Four bosons in a triple well, in one dimension

Four bosons (ħ = m = 1) move in the continuum on the whole line, in the potential v(x) = −4.5 exp(−(x + 2.5)²) − 4 exp(−(x + 0.5)²) − 4.5 exp(−(x − 2.5)²). They have the Gaussian repulsion w(r) = 0.5 exp(−4r²). E is the lowest level, and E′ the second level.

Bounds, including those on v, orbital energies and Onsager's cost, are rounded outwards (lower ones down, upper ones up). Gaps come from the printed numbers.

Cutting the line at ±6 with Neumann conditions can only lower E, and v ≥ −0.001 outside. With one, two, three or four particles out there, their repulsion dropped and the rest bounded as below, the energy is at least −10.286 − 0.001 = −10.287, −6.989 − 2 × 0.001 = −6.991, −3.566 − 3 × 0.001 = −3.569 or −4 × 0.001 = −0.004. So a lower bound for |x| < 6 holds on the whole line, up to −10.287.

Inside the cuts, orbitals 1 to 3 have energies of at least −3.566, −3.199, −2.890. Dropping w gives E ≥ −4 × 3.566 = −14.264.

Onsager: w is positive definite, so the four particles with countercharges 1.3, 0.7 and 0 at −2.5, −0.5 and 2.5 have energy ≥ 0, self-terms included. In place of their repulsion, v gains 1.3w(|x + 2.5|) + 0.7w(|x + 0.5|), at a cost of ½(4 + 1.3² + 0.7² + 0²)w(0) + 0.91w(2) ≤ 1.546. The new levels inside the cuts give E ≥ −4 × 3.279 − 1.546 = −14.662, worse than dropping w.

A preliminary trial state gives E ≤ −13.48. Bazley's inequality w ≥ P[P(w + c)⁻¹P]⁻¹P − c holds for any projection P and shift c > 0. If P keeps the orbital products with energy under the cutoff −13.48 + 6c, all others stay at or above −13.48, and a finite matrix gives the bound. Projected singly, the pairs in the orbitals (1,1,1,1), even or odd under exchange, would trade means for harmonic means:
pair | number | ⟨w⟩ | 1/⟨1/(w + 0.02)⟩ − 0.02
(1,1) even | 6 | 0.157 | 0.024
First order is about −14.264 + 6 × 0.157 ≈ −13.322. The cutoff −13.36 keeps four states and gives −14.085. The best trial state's main configurations in the first eight orbitals have these uncertified weights.
orbitals | energy | in that matrix's lowest state | in the best trial state
(1,1,1,2) | −3 × 3.566 − 3.199 = −13.897 | 0.0008 | 0.7739
(1,1,1,1) | −4 × 3.566 = −14.264 | 0.9849 | 0.1782
(1,1,2,3) | −2 × 3.566 − 3.199 − 2.890 = −13.221 | left out | 0.0241
(1,1,1,3) | −3 × 3.566 − 2.890 = −13.588 | 0.0142 | 0.0072
(1,2,3,3) | −3.566 − 3.199 − 2 × 2.890 = −12.545 | left out | 0.0066
(1,1,3,3) | −2 × 3.566 − 2 × 2.890 = −12.912 | left out | 0.0027
(1,1,2,2) | −2 × 3.566 − 2 × 3.199 = −13.530 | under 0.0001 | 0.0018
all others | – | 0.0001 | 0.0055

Rayleigh–Ritz with walls at ±6 gives upper bounds, and gaps are relative to w's effect, 0.778.
c | cutoff | Neumann states | lower | upper | gap | time
0.02 | −13.36 | 4 | −14.09 | −13.43 | 85% | 50 ms
0.2 | −12.28 | 11 | −13.70 | −13.47 | 30% | 50 ms
0.5 | −10.48 | 33 | −13.578 | −13.479 | 13% | 60 ms
1 | −7.48 | 149 | −13.511 | −13.484 | 3.5% | 0.10 s
2 | −1.48 | 951 | −13.4921 | −13.4864 | 0.73% | 0.66 s
So −13.4921 ≤ E ≤ −13.4864. The trial state has ⟨Σw⟩ ≈ 0.428 and largest natural occupations 3.445, 0.526, 0.027, 0.002, with 2.0543, 1.1223 and 0.8234 particles nearest to x = −2.5, −0.5 and 2.5.

The same method encloses the other states.
state | bound without w (inside the cuts) | main orbitals and weight | lower | upper | minus E
second level | −13.897 | (1,1,1,1), 72% | −13.4438 | −13.4355 | [0.0426, 0.0566]
third level | −13.588 | (1,1,2,2), 98% | −13.1588 | −13.1538 | [0.3276, 0.3383]

Other repulsions give:
w | E | E′ − E
0.05 exp(−4r²) | [−14.17020, −14.16990] | [0.32135, 0.32182]
0.125 exp(−4r²) | [−14.0381, −14.0364] | [0.25519, 0.25777]
0.25 exp(−4r²) | [−13.8328, −13.8271] | [0.1521, 0.1609]
0.75 exp(−4r²) | [−13.321, −13.302] | [0.172, 0.224]